Delsarte–Yudin bounds for 92 pure states on ℂP³ with the frame potential (1 − r²)^(9/2)

N = 92 pure states of a system with 4 levels act as classical particles. Unit vectors x and y have the distance r = √(1 − |⟨x,y⟩|²). The energy E sums (1 − r²)^(9/2) over all 4186 pairs, and E₀ is its minimum. Particles may coincide.

Bounds are rounded outwards (lower ones down, upper ones up). Gaps and the slack on the trial come from the printed bounds, and shares of the slack are rounded so that they add up.

With t = |⟨x,y⟩|², a pair has f(t) = t^(9/2). The zonal polynomials of ℂP³ are P₁ = (4t − 1)/3, P₂ = (15t² − 10t + 1)/6, P₃ = (56t³ − 63t² + 18t − 1)/10, P₄ = (210t⁴ − 336t³ + 168t² − 28t + 1)/15, P₅ = (792t⁵ − 1650t⁴ + 1200t³ − 360t² + 40t − 1)/21, … By the addition theorem, each structure factor S_k = 1 + (1/46) Σ_pairs P_k(t) is a sum of squares. For h = Σ c_k P_k,
E = 4232 c₀ − 46 h(1) + Σ_pairs (f − h) + 46 Σ_(k≥1) c_k S_k,
so E₀ ≥ 4232 c₀ − 46 h(1) if h ≤ f and c₁, c₂, … ≥ 0. Numerically f = 0.0224 + 0.178 P₁ + 0.367 P₂ + 0.312 P₃ + 0.112 P₄ + 0.0104 P₅ − 0.000787 P₆ + 0.000153 P₇ − (4.30×10⁻⁵) P₈ + … The negative P₆ term rules out h = f.

Linear programs find h, and interval arithmetic proves h ≤ f. The dual optimum (uncertified) gives a particle w partners at each contact point t, and its first negative S_k shows the least degree worth trying next.
degree | t (w) with w ≥ 0.01 | f(t) | lower bound | next S_k ≤ −0.002 (k ≤ 14) | seconds
1 | 0.242 (91) | 0.002 | 7.0 | S₂ = −7.2 | 0.07
2 | 0 (32), 0.373 (59) | 0, 0.012 | 31.9 | S₃ = −3.0 | 0.07
3 | 0.099 (55.2), 0.463 (35.8) | 3×10⁻⁵, 0.031 | 51.45 | S₆ = −0.019 | 0.08
6 | 0 (0.2), 0.099 (55.1), 0.463 (35.7) | 0, 3×10⁻⁵, 0.031 | 51.47 | – | 0.05

The best of 197 descents has, numerically, 92 inequivalent sites, with t from 0.0002 to 0.595. Its S_k start 0.00039, 0.0027, 0.012, 0.70, 2.1, 0.56, 0.78, 1.1. Its verified energy gives 51.47 ≤ E₀ ≤ 53.52. Random positions average 93.67, so the correlation energy (the amount that the upper bound saves) is 40.15. Relative to the correlation energy, the gap is 116% at degree 1, 54% at 2, 5.2% at 3 and 5.1% at 6.

A short certificate is exactly
h = 0.01898 + 0.1501 P₁ + 0.2799 P₂ + 0.1799 P₃,
with h ≤ f proved on 11 subintervals. It has h(1) = 0.62888 against f(1) = 1, so E₀ ≥ 51.39. Its slack on the trial is 2.13. From unrounded values, the S_k supply 6.3% of that, including S₃ (4.6%). The table shares out the rest, assigning the trial's pairs to the nearest local minimum of f − h.
t | P₁, P₂, P₃ | f | h | pairs | share of slack
0.099 | −0.201, 0.026, 0.022 | 0.00003 | 0.00002 | 2589 | 49.6%
0.463 | 0.284, −0.069, −0.061 | 0.03127 | 0.03124 | 1597 | 44.1%

The same h gives E₀ ≥ 0.00949N² − 0.31444N for every N.
N | lower | upper
90 | 48.56 | 50.75
91 | 49.97 | 52.06
92 | 51.39 | 53.52
93 | 52.83 | 55.03
94 | 54.29 | 56.51